The curvature of the energy in N for hard-core bosons on a tree of five sites

The bonds ⟨ij⟩ are 1–2, 2–3, 2–4, 4–5. N bosons, at most one to a site, have H = Σ [V nᵢnⱼ − t(bᵢ†bⱼ + bⱼ†bᵢ)]. With E(N) the lowest eigenvalue, is G = E(N + 1) + E(N − 1) − 2E(N) positive?
  N = 2; t = 2; V = 1

Bounds are rounded outwards (lower ones down, upper ones up). Percentages come from the rounded numbers as printed.

Take N = 1. No off-diagonal element is positive, so by Perron–Frobenius some ground state is nonnegative and has every symmetry. Up to the site permutation (1 3), the amplitudes (with their weights) are ψ₁ on 10000 (2), ψ₂ on 01000 (1), ψ₃ on 00010 (1), ψ₄ on 00001 (1). The weight w counts the configurations that share an amplitude. H is symmetric for the squared norm Σ wψ², and ⟨H⟩ = Σ wψ(Hψ)/Σ wψ². On the amplitudes, H acts as
  (Hψ)₁ = −2ψ₂
  (Hψ)₂ = −4ψ₁ − 2ψ₃
  (Hψ)₃ = −2ψ₂ − 2ψ₄
  (Hψ)₄ = −2ψ₃
For any positive ψ, the lowest level is a weighted average of the entry-by-entry ratios Hψ/ψ, as the overlap of ψ with that nonnegative ground state shows. So the least ratio is a lower bound (Barta), while ⟨H⟩ is an upper bound. ψ = (14, 26, 20, 11) gives Hψ = (−52, −96, −74, −40), with ratios of about −3.71, −3.69, −3.7, −3.64. The least gives E(1) ≥ −26/7 ≥ −3.7143, and ⟨H⟩ = (−1456 − 2496 − 1480 − 440)/(392 + 676 + 400 + 121) = −5872/1589 ≤ −3.6954.

Take N = 2. The amplitudes (with their weights) are ψ₁ on 11000 (2), ψ₂ on 10100 (1), ψ₃ on 10010 (2), ψ₄ on 10001 (2), ψ₅ on 01010 (1), ψ₆ on 01001 (1), ψ₇ on 00011 (1). Now
  (Hψ)₁ = ψ₁ − 2ψ₂ − 2ψ₃
  (Hψ)₂ = −4ψ₁
  (Hψ)₃ = −2ψ₁ − 2ψ₄ − 2ψ₅
  (Hψ)₄ = −2ψ₃ − 2ψ₆
  (Hψ)₅ = −4ψ₃ + ψ₅ − 2ψ₆
  (Hψ)₆ = −4ψ₄ − 2ψ₅ − 2ψ₇
  (Hψ)₇ = −2ψ₆ + ψ₇
ψ = (12, 10, 26, 25, 29, 36, 12) gives Hψ = (−60, −48, −132, −124, −147, −182, −60), with ratios of about −5, −4.8, −5.08, −4.96, −5.07, −5.06, −5. The least gives E(2) ≥ −66/13 ≥ −5.0770, and ⟨H⟩ = (−1440 − 480 − 6864 − 6200 − 4263 − 6552 − 720)/(288 + 100 + 1352 + 1250 + 841 + 1296 + 144) ≤ −5.0311.

Take N = 3. The amplitudes (with their weights) are ψ₁ on 11100 (1), ψ₂ on 11010 (2), ψ₃ on 11001 (2), ψ₄ on 10110 (1), ψ₅ on 10101 (1), ψ₆ on 10011 (2), ψ₇ on 01011 (1). Now
  (Hψ)₁ = 2ψ₁ − 2ψ₄
  (Hψ)₂ = 2ψ₂ − 2ψ₃ − 2ψ₄
  (Hψ)₃ = −2ψ₂ + ψ₃ − 2ψ₅ − 2ψ₆
  (Hψ)₄ = −2ψ₁ − 4ψ₂ − 2ψ₅
  (Hψ)₅ = −4ψ₃ − 2ψ₄
  (Hψ)₆ = −2ψ₃ + ψ₆ − 2ψ₇
  (Hψ)₇ = −4ψ₆ + 2ψ₇
ψ = (8, 13, 17, 26, 26, 8, 5) gives Hψ = (−36, −60, −77, −120, −120, −36, −22), with ratios of about −4.5, −4.62, −4.53, −4.62, −4.62, −4.5, −4.4. The least gives E(3) ≥ −60/13 ≥ −4.6154, and ⟨H⟩ = (−288 − 1560 − 2618 − 3120 − 3120 − 576 − 110)/(64 + 338 + 578 + 676 + 676 + 128 + 25) ≤ −4.5843.

Hence G ≥ −4.6154 − 3.7143 − 2·(−5.0311) = 1.7325 and G ≤ −4.5843 − 3.6954 − 2·(−5.077) = 1.8743, a range of 8.0% of the uncertified numerical value 1.783. So G > 0, and at any chemical potential μ strictly between −1.3168 and 0.4157, E − μN is lower at N = 2 than at 1 or 3.